The Ising ferromagnet in a field on a three-dimensional net with coordination 5, 6 and 7, from its Lee–Yang zeros

The infinite net has sites A, B and C in each cell (r₁,r₂,r₃). The bonds are A–B, A–B(0,1,0), A–B(0,0,−1), A–C(1,−1,0), A–C(1,0,−1), B–C, B–C(0,−1,0), B–C(0,0,−1), B–C(0,−1,−1) and their translates, where a bare letter means cell 0. Relative to all spins up, each bond of unlike spins has weight u = e^(−2βJ) = 4/5, and each down spin z = e^(−2βh) = 1/4. Bound p = lim (ln Z)/N per site.

Bounds are rounded outwards (lower ones down, upper ones up), and the table's gaps come from the printed numbers.

By Lee and Yang all zeros lie at z = e^(iθ), so p is the mean of g(x) = ½ ln(9/16 + (1/4)x) over x = 2 − 2cos θ in [0, 4], and g's derivatives alternate in sign. The cluster expansion p = Σ bₖzᵏ gives cₖ = ⟨cos kθ⟩ = −k bₖ, and then ⟨x⟩ = 2 − 2c₁, ⟨x²⟩ = 6 − 8c₁ + 2c₂, and so on.

A cell has one site of coordination 5, one site of coordination 6 and one site of coordination 7, nine bonds, no triangles and eight four-rings. Expanding the density of down spins on Weitz's tree of self-avoiding walks gives, per cell of three sites:
3b₁ = u⁵ + u⁶ + u⁷, so c₁ ≈ −0.2665
3b₂ = 2u⁹ + (5/2)u¹⁰ + 2u¹¹ − (7/2)u¹² − 4u¹³ − (1/2)u¹⁴, so c₂ ≈ −0.1508
3b₃ = u¹² + 4u¹³ + 22u¹⁴ − (11/3)u¹⁵ − 43u¹⁶ − 16u¹⁷ + (31/3)u¹⁸ + 16u¹⁹ + 10u²⁰ + (1/3)u²¹, so c₃ ≈ −0.09165
3b₄ = 4u¹⁶ + 61u¹⁷ + 67u¹⁸ − 116u¹⁹ − (975/4)u²⁰ − 94u²¹ + 211u²² + 284u²³ + (141/4)u²⁴ − 115u²⁵ − 74u²⁶ − 20u²⁷ − (1/4)u²⁸, so c₄ ≈ −0.04938
3b₅ = 8u¹⁹ + 92u²⁰ + 349u²¹ + 95u²² − 1012u²³ − 1663u²⁴ − (869/5)u²⁵ + 3000u²⁶ + 2929u²⁷ − 1143u²⁸ − 2830u²⁹ − (5329/5)u³⁰ + 455u³¹ + 650u³² + 275u³³ + 35u³⁴ + (1/5)u³⁵, so c₅ ≈ −0.01548
The next cₖ are about 0.00701, 0.0216, 0.0267.

For k = 0, 1, …, the moments mₖ = ⟨xᵏ⟩ begin 1, 593678/234375, then about 7.83043, 26.3686, 92.7701, 335.026. The means of (4 − x)xᵏ begin 343822/234375, then about 2.30168, 4.95308, 12.7044, 36.0544. These means, and the rules and series below, use the unrounded cₖ.

A Gauss, Radau or Lobatto rule replaces the spectrum by a few weighted nodes with the same moments up to order K, fixing none, one or both ends of x's range as nodes. The others are the roots of a polynomial that is orthogonal under the weight which vanishes at those ends. The rule integrates a Hermite interpolant of g, whose remainder has one sign, so rules with a node at 0 give lower bounds and the others upper bounds.
K = 1: Lobatto gives 0.36674 g(0) + 0.6333 g(4) ≈ −0.106 + 0.141, so p ≥ 0.035.
   Gauss gives g(2.533), so p ≤ 0.090.
K = 2: Radau gives 0.18060 g(0) + 0.81940 g(3.0913) ≈ −0.0520 + 0.1185, so p ≥ 0.0665.
   Radau gives 0.6034 g(1.569) + 0.39656 g(4) ≈ −0.01397 + 0.08849, so p ≤ 0.0746.
K = 3: Lobatto gives 0.099348 g(0) + 0.57876 g(2.152) + 0.32189 g(4) ≈ −0.0286 + 0.0277 + 0.0718, so p ≥ 0.0709.
   Gauss, from the roots of x² − 4.6202x + 3.8727, gives 0.40788 g(1.1002) + 0.5921 g(3.520) ≈ −0.03615 + 0.10847, so p ≤ 0.0724.
K = 4: Radau, from the roots of x² − 5.20585x + 5.68308, gives 0.05753 g(0) + 0.43303 g(1.5579) + 0.50944 g(3.6480) ≈ −0.01655 − 0.01066 + 0.09891, so p ≥ 0.07170.
   Radau, from the roots of x² − 3.67653x + 2.39207, gives 0.29546 g(0.84471) + 0.457720 g(2.83182) + 0.24682 g(4) ≈ −0.037908 + 0.054783 + 0.055076, so p ≤ 0.07196.

Gaps are relative to the last row's midpoint, p ≈ 0.0719.
K | p ≥ | p ≤ | gap/p
5 | 0.071838 | 0.071886 | 0.067%
6 | 0.0718638 | 0.0718730 | 0.013%
7 | 0.0718688 | 0.0718707 | 0.0026%
8 | 0.07186980 | 0.07187017 | 0.00051%
These rules and 8 exact moments took 6 s. The cluster expansion begins with about 0.06663 + 0.004714 + 0.0004774 + 4.822×10⁻⁵ ≈ 0.07187. Over a range of z, K = 8 gives:
z | p ≥ | p ≤
1/10 | 0.027437 | 0.027438
1/4 | 0.071869 | 0.071871
1/2 | 0.15664 | 0.15677
3/4 | 0.2565 | 0.2589
9/10 | 0.3202 | 0.3288

The magnetization is M = ⟨(15/16)/(9/16 + (1/4)x)⟩. That function's derivatives have the opposite signs, so the K = 8 rules swap sides and give 0.8446136 ≤ M ≤ 0.8446200. Using only |cₖ| ≤ 1 beyond order 8 would leave a gap of 1.1×10⁻⁶ in p, 3.0 times the one in the row K = 8.